Lower bounds from smaller clusters, for charges (+2, +2, −1, −3) of masses (1, 1, 1, 1) in a plane

Four point charges move in a continuous plane, with H = Σ pᵢ²/2mᵢ + Σᵢ<ⱼ qᵢqⱼ/rᵢⱼ and ħ = 1. Particles 1 to 4 have charges +2, +2, −1, −3 and masses 1, 1, 1, 1. E is the bottom of the spectrum, at zero total momentum, with identical particles symmetric in space. Labels such as 13 name groups of particles. Bound E by splitting H.

Bounds are rounded outwards (lower ones down, upper ones up). Gaps, and percentages of them, come from the printed numbers.

If H is split into pieces, E is at least the sum of their ground energies. An attraction −g/r with kinetic energy νk²/2, where the momentum k is conjugate to the separation, has the ground energy −2g²/ν. An isolated pair has ν = 1/mᵢ + 1/mⱼ:
attracting pairs | g | ν | energy alone
13, 23 | 2 | 2 | −4
14, 24 | 6 | 2 | −36

Drop the repulsions (12, 34) and divide each particle's kinetic energy equally among its attractions. Rounded down, the pairs get ν₁₃ = ν₁₄ = ν₂₃ = ν₂₄ = 1, so E ≥ −2[2 × 4/1 + 2 × 36/1] = −160.00. Better, particle 1 gives all to 14; 2 gives all to 24; 3 gives 0.5 to 13 and 0.5 to 23; 4 gives 0.5 to 14 and 0.5 to 24. Then ν₁₃ = ν₂₃ = 0.5; ν₁₄ = ν₂₄ = 1.5, and E ≥ −2[2 × 4/0.5 + 2 × 36/1.5] = −128.00.

At zero total momentum p₁ can be eliminated, and any combination Σcₙpₙ with cⱼ − cᵢ = 1 (and c₁ = 0) is conjugate to the separation of i and j. A semidefinite program picks
k₁₃ = 0.286p₂ + p₃ + 0.21p₄, ν₁₃ = 0.95
k₁₄ = 0.715p₂ + 0.526p₃ + p₄, ν₁₄ = 1.804
k₂₃ = −0.286p₂ + 0.714p₃ − 0.076p₄, ν₂₃ = 0.95
k₂₄ = −0.715p₂ − 0.189p₃ + 0.285p₄, ν₂₄ = 1.804
To three decimals, Σνk² is 2p₂² + 1.998p₃² + 1.998p₄² + 2p₂·p₃ + 2p₂·p₄ + 1.999p₃·p₄, and twice the kinetic energy is 2p₂² + 2p₃² + 2p₄² + 2p₂·p₃ + 2p₂·p₄ + 2p₃·p₄. Unrounded, the latter minus the former is positive semidefinite. So E ≥ −2[2 × 4/0.95 + 2 × 36/1.804] ≥ −96.67.

A triple can also keep part of a repulsion. Each takes a positive part of the kinetic form, which fixes its three ν (rounded here, with their shares of the isolated values; the rest of each is spent in triples that lack that pair). Its energy is at least inf (hφ)/φ for its Hamiltonian h and any φ > 0 (Barta). Here log φ is a polynomial of 255 terms in compactified distances, and Bernstein expansions verify the infimum. With optimized shares:
134 (and likewise 234): potential −2/r₁₃ − 1.02/r₁₄ + 1.5/r₃₄, with ν₁₃ = 1.2556 (63%), ν₁₄ = 0.3781 (19%), ν₃₄ = 0.4794 (24%). Its pair 13 alone would have −6.371, and the triple is above −7.021.
124: potential −4.98/r₁₄ − 4.98/r₂₄ + 4/r₁₂, with ν₁₄ = 1.618 (81%), ν₂₄ = 1.618 (81%), ν₁₂ = 1.256 (63%). Its pair 14 alone would have −30.66, and the triple is above −39.068.
No attraction goes to 123. So E ≥ −2 × 7.021 − 39.068 ≥ −53.11.

From above, 200 correlated Gaussians give E ≤ −50.69, in ball arithmetic. Relative to that energy:
pieces | E ≥ | gap | seconds
pairs, equal shares | −160.00 | 216% | –
pairs, tuned shares | −128.00 | 153% | –
pairs, mixed momenta | −96.67 | 91% | 0.03
triples | −53.11 | 4.8% | 110
Thus −53.11 ≤ E ≤ −50.69, from the row for triples. Triples close 95% of the gap that pairs leave.

The rest is uncertified. The triples' own trial energies add up to −52.51, so up to about 25% of their gap comes from bounding them, and the rest from the splitting. With the repulsions dropped, the best triples would give about −94.0. In the Gaussian state the repulsion is 20.0 (12) and 7.68 (34), or 60% of the pairs' gap of 45.98. Each triple's mean in that state exceeds its bound. The last column is the loss, relative to |E|, of the best splitting without that triple and its copies.
triple | mean | excess, over all copies | loss without it
134 (×2) | −6.176 | 1.690 | 24%
124 | −38.340 | 0.728 | 50%

The relaxations' optimal ⟨1/r⟩, beside the Gaussian state's:
pairs | coupling | pairs' optimum | triples' optimum | Gaussians
12 | +4 | dropped | 4.6 | 4.99
13, 23 | −2 | 8.42 | 4.1 | 2.95
14, 24 | −6 | 13.3 | 9.6 | 9.77
34 | +3 | dropped | 2.7 | 2.56